Spectral gap of a quantum graph with 14 vertices and 16 wires

The wires are AG, FH, FI, GI, IN of length 1; AC, BD, BJ, CE, DH, DK, EG, EL of length 2; AB, CF, HM of length 4. The Hamiltonian is −d²/dx², with ψ continuous and outgoing slopes that add up to zero at each vertex, so λ₁ = 0. Bound the gap λ₂. How far does it rise when two vertices are merged?

Bounds are rounded outwards (lower ones down, upper ones up). Percentages and ratios come from the printed bounds.

Cutting BJ, DK, EL, HM or IN disconnects the graph, so rearrangement compares it only with an interval of the same length 33 (Nicaise): λ₂ ≥ π²/1089 ≥ 0.00906.

From above, take ψ linear on each wire, with A = 5, B = −8, C = 8, D = −9, E = 10, F = 1, G = 6, H = −4, I = 4, J = −9, K = −11, L = 12, M = −9, N = 4.

wire | ℓ | ∫ψ′² | ∫ψ | ∫ψ²
AB | 4 | 169/4 | −6 | 196/3
AC | 2 | 9/2 | 13 | 86
AG | 1 | 1 | 11/2 | 91/3
BD | 2 | 1/2 | −17 | 434/3
BJ | 2 | 1/2 | −17 | 434/3
CE | 2 | 2 | 18 | 488/3
CF | 4 | 49/4 | 18 | 292/3
DH | 2 | 25/2 | −13 | 266/3
DK | 2 | 2 | −20 | 602/3
EG | 2 | 8 | 16 | 392/3
EL | 2 | 2 | 22 | 728/3
FH | 1 | 25 | −3/2 | 13/3
FI | 1 | 9 | 5/2 | 7
GI | 1 | 4 | 5 | 76/3
HM | 4 | 25/4 | −26 | 532/3
IN | 1 | 0 | 4 | 16
all | 33 | 527/4 | 7/2 | 4871/3

With its mean removed, λ₂ ≤ (527/4)/(4871/3 − (7/2)²/33) = 5797/71425 ≤ 0.08117.

On all such functions, ∫ψ′² − 0.078∫ψ² has the diagonal (1.568, 1.042, 1.042, 1.344, 1.344, 2.094, 2.396, 1.568, 2.922, 0.448, 0.448, 0.448, 0.146, 0.974) and the off-diagonals −1.013 for ℓ = 1, −0.526 for ℓ = 2 and −0.302 for ℓ = 4. Of its pivots 1.57, 0.984, 0.855, 1.06, 1.02, 1.95, 0.946, 0.719, 0.118, −1.98, 0.496, 0.103, 0.063, 0.221, one is negative, so these functions' gap exceeds 0.078. The rest of a general ψ vanishes at the vertices, adds its energy without a cross term, and costs at least π²/16. By Cauchy–Schwarz, 1/λ₂ ≤ 1/0.078 + 16/π², so λ₂ ≥ 0.06924. Dividing the wires into equal elements, the same two arguments give:

length | nodes | lower | upper | width/upper | time
1 | 31 | 0.07760 | 0.07822 | 0.79% | 3 ms
1/2 | 64 | 0.07768 | 0.07784 | 0.21% | 5 ms
1/4 | 130 | 0.077703 | 0.077743 | 0.051% | 20 ms
1/8 | 262 | 0.0777090 | 0.0777187 | 0.012% | 60 ms

On a wire of length ℓ, a solution of energy k² is fixed by its end values, which allows an exact count. The number of levels below k² is Σ⌊kℓ/π⌋ plus the number of negative Gaussian pivots of the vertex matrix with diagonal Σ cot kℓ and off-diagonals −1/sin kℓ.

Here every kℓ is below π, so only the pivots count.

k | pivots, A to N | count
0.27876 | 5.59, 3.48, 3.02, 3.77, 3.62, 6.93, 3.25, 2.47, −0.420, 9.33, 1.57, 0.315, 0.146, 0.0017 | 1
0.27877 | 5.59, 3.48, 3.02, 3.77, 3.62, 6.93, 3.25, 2.47, −0.421, 9.31, 1.57, 0.314, 0.146, −0.00088 | 2

The count alone gives 0.0777071 ≤ λ₂ ≤ 0.0777128, and its lower bound is 8.6 times the first one. The elements' best lower bound is sharper, so in all 0.0777090 ≤ λ₂ ≤ 0.0777128.

Merging is one constraint, so the new gap lies between λ₂ and λ₃. The same count gives λ₃ ≤ 0.1026, and is repeated for seven of the 91 pairs, starting where the trial ψ differs most.

merged | trial ψ at its vertices | new λ₂ ≥ | new λ₂ ≤ | change of midpoint
K with L | −11, 12 | 0.10037 | 0.10038 | +29%
C with M | 8, −9 | 0.088388 | 0.088389 | +14%
B with G | −8, 6 | 0.092031 | 0.092033 | +18%
F with L | 1, 12 | 0.091651 | 0.091652 | +18%
C with F | 8, 1 | 0.090857 | 0.090859 | +17%
C with I | 8, 4 | 0.083244 | 0.083245 | +7.1%
G with N | 6, 4 | 0.078995 | 0.078997 | +1.7%

Among these, the largest rise is 29%, for K with L.